Delsarte–Yudin bounds for 180 particles on the sphere S³ with the Coulomb repulsion 1/r

N = 180 classical particles lie on the unit sphere in ℝ⁴, and r is the chord between two. The energy E sums 1/r over all 16110 pairs, and E₀ is its minimum.

Bounds are rounded outwards (lower ones down, upper ones up). Gaps come from the printed bounds, and shares of the gap are rounded so that they add up.

With t = x·y = 1 − r²/2, a pair has f(t) = 1/(2 − 2t)^(1/2). The zonal polynomials of S³ are P₁ = t, P₂ = (4t² − 1)/3, P₃ = 2t³ − t, P₄ = (16t⁴ − 12t² + 1)/5, P₅ = (16t⁵ − 16t³ + 3t)/3, P₆ = (64t⁶ − 80t⁴ + 24t² − 1)/7, … By the addition theorem, each structure factor S_k = 1 + (1/90) Σ_pairs P_k(t) is a sum of squares. For h = Σ c_k P_k,
E = 16200 c₀ − 90 h(1) + Σ_pairs (f − h) + 90 Σ_(k≥1) c_k S_k,
so E₀ ≥ 16200 c₀ − 90 h(1) if h ≤ f and c₁, c₂, … ≥ 0.

Where should h touch f? The uniform moments are ⟨t^j⟩ = 0, 1/4, 0, 1/8, 0, 5/64, 0, 7/128, 0, … If S₁ to S_m vanished, a particle's 179 partners would have Σ t^j = 180⟨t^j⟩ − 1 = −1, 44, −1, 43/2, −1, 209/16, −1, 283/32, −1, … up to j = m. Rule m, the Gauss or Radau quadrature for these sums, puts w partners at each root t of a polynomial. As f's derivatives are nonnegative, its Hermite interpolant there is an h ≤ f. Each has c_k ≥ 0, and proves E₀ ≥ 90 Σ w f. The last column is the rule's own 1 + Σ w P_(m+1)(t), which no real configuration can make negative. The table skips some m, and its entries are calculated from the unrounded t and w.
m | polynomial | t (w) | f(t) | lower bound | S_(m+1)
1 | 179t + 1 | −0.006 (179) | 0.7051 | 11359 | −59
2 | (t + 1)(178t − 43) | −1 (35.63), 0.242 (143.37) | 0.5000, 0.8119 | 12080 | −65
3 | 175t² + 3t − 43 | −0.504 (88.96), 0.487 (90.04) | 0.5765, 0.9874 | 12617 | −34
4 | (t + 1)(258t² − 80t − 43) | −1 (12.66), −0.282 (99.35), 0.592 (66.99) | 0.5000, 0.6246, 1.107 | 12826 | −37
5 | 166t³ + 6t² − 81t − 1 | −0.711 (44.21), −0.012 (88.9), 0.687 (45.88) | 0.5406, 0.7028, 1.264 | 12993 | −23
7 | 120t⁴ + 8t³ − 87t² − 3t + 7 | −0.812 (24.24), −0.321 (63.72), 0.286 (64.56), 0.781 (26.48) | 0.5252, 0.6152, 0.8371, 1.509 | 13134.6 | −17
10 | (t + 1)(5280t⁵ − 1360t⁴ − 4400t³ + 816t² + 660t − 51) | −1 (1.88), −0.778 (22.59), −0.392 (46.61), 0.073 (53.84), 0.515 (38.9), 0.839 (15.19) | 0.5000, 0.5304, 0.5993, 0.7345, 1.015, 1.763 | 13199.8 | −11
12 | (t + 1)(1904t⁶ − 144t⁵ − 2040t⁴ + 120t³ + 510t² − 18t − 17) | −1 (1.13), −0.840 (14.22), −0.552 (32.39), −0.180 (44.54), 0.217 (43.53), 0.579 (30.33), 0.851 (12.86) | 0.5000, 0.5213, 0.5676, 0.6510, 0.7993, 1.089, 1.832 | 13208.28 | −2.6
13 | 160t⁷ + 112t⁶ − 192t⁵ − 120t⁴ + 60t³ + 30t² − 4t − 1 | −0.946 (4.12), −0.777 (16.3), −1/2 (32), −0.147 (42.62), 0.234 (41.74), 0.584 (29.5), 0.852 (12.72) | 0.5069, 0.5304, 0.5774, 0.6604, 0.8077, 1.096, 1.836 | 13208.64 | 7.2
At m = 14, the rule has a root outside (−1, 1). Rule 13 has S₁₅ = 11, S₁₆ = −7.0, S₁₇ = −4.2, S₁₈ = 3.3, S₁₉ = −0.40.

For an explicit h of degree 5, round the nodes to −0.7, −0.7, 0, 0, 0.7, 0.7 (doubled where h is tangent). Calculated unrounded and shown to 5 decimals, f's divided differences are
order 0: 0.54233, 0.54233, 0.70711, 0.70711, 1.29099, 1.29099
order 1: 0.15951, 0.2354, 0.35355, 0.83413, 2.15166
order 2: 0.10842, 0.16879, 0.68653, 1.88219
order 3: 0.08624, 0.36982, 1.70808
order 4: 0.20255, 0.9559
order 5: 0.53811
h = 0.54233 + 0.15951(t + 0.7) + 0.10842(t + 0.7)² + 0.08624(t + 0.7)²t + 0.20255(t + 0.7)²t² + 0.53811(t + 0.7)²t²(t − 0.7)
= 0.70711 + 0.35355t + 0.14384t² + 0.10614t³ + 0.57923t⁴ + 0.53811t⁵
= 0.81547 + 0.57478 P₁ + 0.43369 P₂ + 0.32213 P₃ + 0.18101 P₄ + 0.1009 P₅.
Here f − h = (t + 0.7)²t²(t − 0.7)² f⁽⁶⁾(ξ)/720 ≥ 0, h(1) = 2.42798 and E₀ ≥ 12992.

Rule 13 violates S₁₆ ≥ 0. Linear programs go further, with h ≤ f proved in interval arithmetic.
degree | k > 13 held at S_k ≈ 0 | nearest shells t (w) with w ≥ 0.01, uncertified | lower bound | next S_k ≤ −0.002 (k ≤ 36) | seconds
16 | 16 | 0.238 (41), 0.585 (29.3), 0.852 (12.7) | 13208.69 | S₁₇ = −9.2 | 0.05
17 | 16, 17 | 0.257 (37.24), 0.588 (28.68), 0.852 (12.64) | 13208.81 | S₁₈ = −6.9 | 0.06
18 | 16, 17, 18 | 0.315 (24.36), 0.594 (27.15), 0.853 (12.53) | 13209.00 | S₁₉ = −3.9 | 0.06
19 | 15, 16, 17, 18, 19 | 0.383 (16.3), 0.601 (25.18), 0.853 (12.43) | 13209.14 | S₂₀ = −2.8 | 0.06
36 | 15, 16, 17, 18, 19, 20, 21, 25, 26, 27, 31, 32, 33 | 0.479 (14.79), 0.619 (19.6), 0.854 (12.25) | 13209.39 | – | 0.1

The best of 685 numerical descents has, numerically, 92 kinds of site, with t from −1 to 0.882. Its verified energy gives 13209.39 ≤ E₀ ≤ 13211.40. Random positions average 13674.6, so the correlation energy (the amount that the upper bound saves) is 463.2. Relative to the correlation energy, the gap is 400% at degree 1, 244% at 2, 128% at 3, 83% at 4, 47% at 5, 17% at 7, 2.5% at 10, 0.67% at 12, 0.60% at 13, 0.59% at 16, 0.56% at 17, 0.52% at 18, 0.49% at 19 and 0.43% at 36.

Of the remaining gap of 2.01, Σ (f − h) supplies 49.5% (all shares are uncertified, and from unrounded values). Here the trial's pairs are assigned to the relaxed optimum's nearest shell in t, for the first 7 of 13:
r | partners, relaxed | partners, trial | share of gap
0.541 | 12.3 | 12.44 | 41.8%
0.873 | 19.6 | 19.14 | 5.2%
1.021 | 14.8 | 15.84 | 0.3%
1.240 | 27.9 | 22.73 | 0.1%
1.321 | 10.9 | 14.87 | under 0.1%
1.439 | 13.0 | 15.92 | under 0.1%
1.560 | 29.7 | 23.46 | under 0.1%
The S_k supply 50.5%, with 21.7% from those that the next table leaves out. Forbidding P_k at degree 36 adds the last column to the relative gap. A 0 means zero within the solvers' tolerance.
k | c_k | relaxed S_k | trial S_k | share of gap | loss
1 | 0.634 | 0 | 1.7×10⁻⁹ | under 0.1% | 858%
2 | 0.558 | 0 | 9.2×10⁻⁵ | 0.2% | 339%
11 | 0.0168 | 0 | 0.079 | 6.0% | 1.5%
12 | 0.00483 | 0 | 0.40 | 8.7% | 0.22%
13 | 0 | 0.90 | 2.5 | 0% | 0
14 | 0 | 9.7 | 5.7 | 0% | 0
15 | 0.00150 | 0 | 1.2 | 8.0% | 0.011%
16 | 0.00337 | 0 | 0.39 | 5.9% | 0.12%

No slack term can exceed the gap, so a ground state has every r ≥ 0.18 (by interval bounds on the last f − h; the trial's least is 0.485) and S₁ ≤ 2.01/(90c₁) ≤ 0.036, or |Σx| ≤ 2.6.